Weighted clusters for the spin-1/2 Heisenberg model on a bond-depleted face-centred cubic lattice, J = (1, 0.4, 0.6)

Spins 1/2 sit on an infinite face-centred cubic lattice with 1/3 of its bonds removed. Its 3D cell has four sites (A1, A2, B1, B2), and B1(−1,0,0) is B1 shifted by (−1,0,0) cells. Each cell's 16 bonds form three symmetry classes:
class 1, J₁ = 1: A1–B1, A1–B1(−1,0,0), A1–B2, A1–B2(0,0,−1), A2–B1, A2–B1(0,0,1), A2–B2, A2–B2(1,0,0) (making sheets)
class 2, J₂ = 0.4: A1–A2, A1–A2(−1,0,0), A1–A2(0,0,−1), A1–A2(−1,0,−1) (making sheets)
class 3, J₃ = 0.6: B1–B2(0,1,0), B1–B2(1,1,0), B1–B2(0,1,−1), B1–B2(1,1,−1) (making sheets)
H = Σ J Sᵢ·Sⱼ counts each bond once, with ħ = 1. Bound the ground-state energy per site, e.

Bounds are rounded outwards (lower ones down, upper ones up). Gaps and percentages come from the printed numbers.

Let c₁, c₂, c₃ be the means of ⟨S·S⟩ over each class. Then e = 2c₁ + 0.4 c₂ + 0.6 c₃. Adding angular momenta shows 4c₁ ≥ −3/2 on a four-arm star (A1, B1, B2, B1(−1,0,0), B2(0,0,−1)), 4c₁ + 4c₃ ≥ −5/2 on an eight-arm star and 2c₁ + c₂ ≥ −3/4 on a triangle (A1, A2, B2). Multiplying by 0.15, 0.15 and 0.4 and summing gives e ≥ −0.9000.

Any state bounds e from above. These repeat a unit along the given cell vectors, perhaps with commuting or disjoint gates on top, so that interval arithmetic can evaluate them on the infinite lattice.
optimized unit | repeated by | e ≤
eight unentangled spins | (1,0,0) (0,2,0) (0,0,1) | −0.55 + 10⁻⁶
eight spins with 32 commuting gates exp(−iθSᶻSᶻ), one a bond, in local axes | (1,0,0) (0,2,0) (0,0,1) | −0.6802
one 16-site cluster | (1,0,1) (1,0,−1) (0,2,0) | −0.6392
one 16-site cluster joined by four 4-site gates | (1,0,1) (1,0,−1) (0,2,0) | −0.6826

For Anderson's cluster bound, spread one cell's total couplings, 8 for c₁, 1.6 for c₂ and 2.4 for c₃, over the matching terms in a cluster, to make an operator W. Averaged over its symmetry copies, ⟨W⟩ = 4e in the ground state, so e ≥ λ/4 for its lowest eigenvalue λ. The weights can be tuned, and other terms added with weights that cancel over equivalent places, since neither changes that average. These are six of 50 clusters tried with tuned weights, each the best trade-off of bound and simplicity in its size range, except V, picked as a weaker contrast:
I, a triangle with three of its 15 neighbours: A1, A2, B2, B1(0,−1,0), A1(0,0,1), A2(−1,0,0)
II, a triangle with four of its 15 neighbours: A1, A2, B2, B1(0,−1,0), B1(−1,−1,1), A1(0,0,1), A2(−1,0,0)
III, B1 with its eight neighbours and one further site: B1, A1, A2, A2(0,0,−1), A1(1,0,0), B2(0,1,0), B2(0,1,−1), B1(−1,0,0), B2(1,1,0), B2(1,1,−1)
IV, B1 with its eight neighbours and four further sites: B1, A1, A2, A1(1,0,0), A2(0,0,−1), B2(0,1,0), B2(1,1,0), B2(0,1,−1), B2(1,1,−1), B1(1,0,0), B1(−1,0,0), B1(0,0,1), B1(0,0,−1)
V, a class-2 square with five of its 17 neighbours and four further sites: A1, A2, A1(1,0,0), A2(0,0,−1), B1, B2, B2(1,0,0), B2(0,0,−1), B2(1,0,−1), B1(1,−1,0), B1(−1,−1,0), B1(0,−1,1), B1(0,−1,−1)
VI, B1 with its eight neighbours and six further sites: B1, A1, A2, A2(0,0,−1), A1(1,0,0), B2(0,1,0), B2(0,1,−1), B1(−1,0,0), B2(1,1,0), B2(1,1,−1), B1(1,0,0), B1(0,0,1), B1(0,0,−1), A2(0,1,0), A2(0,1,−1)

The table has certified lower bounds on e, with the number of free weights in brackets. The gap is from a row's best bound to the best trial state's energy, relative to that energy's magnitude, 0.6826.
cluster | sites | bonds by class | equal weights | tuned weights | added pair terms | added four-site terms | gap | seconds
I | 6 | 4+4+1 | −0.8119 | −0.8119 (3) | none free | −0.8119 (8) | 19% | <0.1
II | 7 | 4+4+2 | −0.7783 | −0.7783 (1) | none free | −0.7783 (3) | 14% | <0.1
III | 10 | 5+4+6 | −0.8610 | −0.7617 (6) | −0.7589 (16) | −0.7589 (158) | 11% | 0.9
IV | 13 | 8+4+12 | −1.0142 | −0.7579 (2) | −0.7565 (4) | −0.7563 (15) | 11% | 2
V | 13 | 12+4+8 | −0.8591 | −0.8432 (1) | −0.8333 (2) | none free | 22% | 0.5
VI | 15 | 12+4+12 | −1.0351 | −0.7576 (6) | −0.7546 (22) | not run | 11% | 18
On VI, tuned weights close 79% of the gap from −1.0351 and added pair terms 0.85%. The 10 sites of III beat the 13 of V by 0.0744.

Number the sites of IV from 1 to 13. Each row's terms share its weight evenly.
for | terms | equal weight | mean in a ground state of that W | tuned weight
c₁ | 1–2, 1–3, 1–4, 1–5 | 4 | −0.248 | 7.7
c₁ | 2–11, 3–12, 4–10, 5–13 | 4 | −0.652 | 0.3
c₂ | 2–3, 2–5, 3–4, 4–5 | 1.6 | 0.038 | 1.6
c₃ | 1–6, 1–7, 1–8, 1–9 | 0.8 | −0.258 | 2.7
c₃ | 6–11, 6–12, 7–10, 7–12, 8–11, 8–13, 9–10, 9–13 | 1.6 | −0.196 | −0.3
Equal weights let c₁ be −0.652 on 2–11 but −0.248 on the equivalent 1–2. Tuning gives these two terms the weights 0.075 and 1.9, and both means become −0.357 in a mixture of the tuned W's lowest states. For total Sᶻ = 1/2, 3/2, 5/2, 7/2, 9/2, W's lowest levels are −3.0317, −3.0317, −3.0307, −3.0289, −3.0246, and no other sector goes below the least of them. With these rounded weights, interval Cholesky factorization proves W ≥ −3.0318, so e ≥ −0.7580. The table's −0.7579 comes from a separate certificate, with the weights tuned to seven decimals.

That optimum still tells apart operators that the lattice makes equivalent. Added terms equalize the set below, the best of up to four tried, using one of the two further free weights.
added terms | mean beforehand | weight
S·S on 1–10, 1–11, 1–12, 1–13 | 0.215 | −0.465
S·S on 6–7, 6–8, 7–9, 8–9 | 0.244 | 0.465
The five earlier weights are now 7.78, 0.22, 1.6, 2.7, −0.3. With this rounding, W ≥ −3.0262, so e ≥ −0.7566, a gain of 0.0014. The table's −0.7565 comes from a separate certificate, with all four free weights tuned to seven decimals.

The best lower bound is the table's entry for VI with added pair terms, whose certificate isn't printed. So −0.7546 ≤ e ≤ −0.6826, which is 0.1326 to 0.2046 below the unentangled state's −0.55. Diagonalizing 20 sites with periods (2,0,−1) (1,−1,1) (0,1,1) gives an uncertified −0.5218, which the upper bound rules out for the infinite lattice.
uncertified mean | optimum of cluster VI | best trial state | difference × coefficient in e
c₁ | −0.3569 | −0.3258 | 0.0622
c₂ | 0.2454 | 0.2172 | −0.0113
c₃ | −0.2314 | −0.1966 | 0.0209
The last column adds up to 0.0718, which differs from cluster VI's gap of 0.0720 owing to rounding.

Retuning cluster IV, without added terms, at other values of J₃ gives these bounds, beside its uncertified means:
J₃ | e ≥ | c₁ | c₂ | c₃
0 | −0.6496 | −0.37 | 0.25 | 0.00
0.2 | −0.6767 | −0.37 | 0.24 | −0.17
0.4 | −0.7142 | −0.36 | 0.24 | −0.20
0.8 | −0.8061 | −0.35 | 0.24 | −0.25
1 | −0.8578 | −0.34 | 0.24 | −0.27
1.4 | −0.9691 | −0.33 | 0.25 | −0.29
Used as a trial state at another J₃, the original ground state has energy e + (c₃)(J₃ − 0.6), which can't be below that row's bound. Since e ≤ −0.6826, J₃ = 1.4 gives c₃ ≥ (−0.9691 + 0.6826)/0.8 ≥ −0.359 and J₃ = 0 gives c₃ ≤ (−0.6496 + 0.6826)/(−0.6) ≤ −0.055.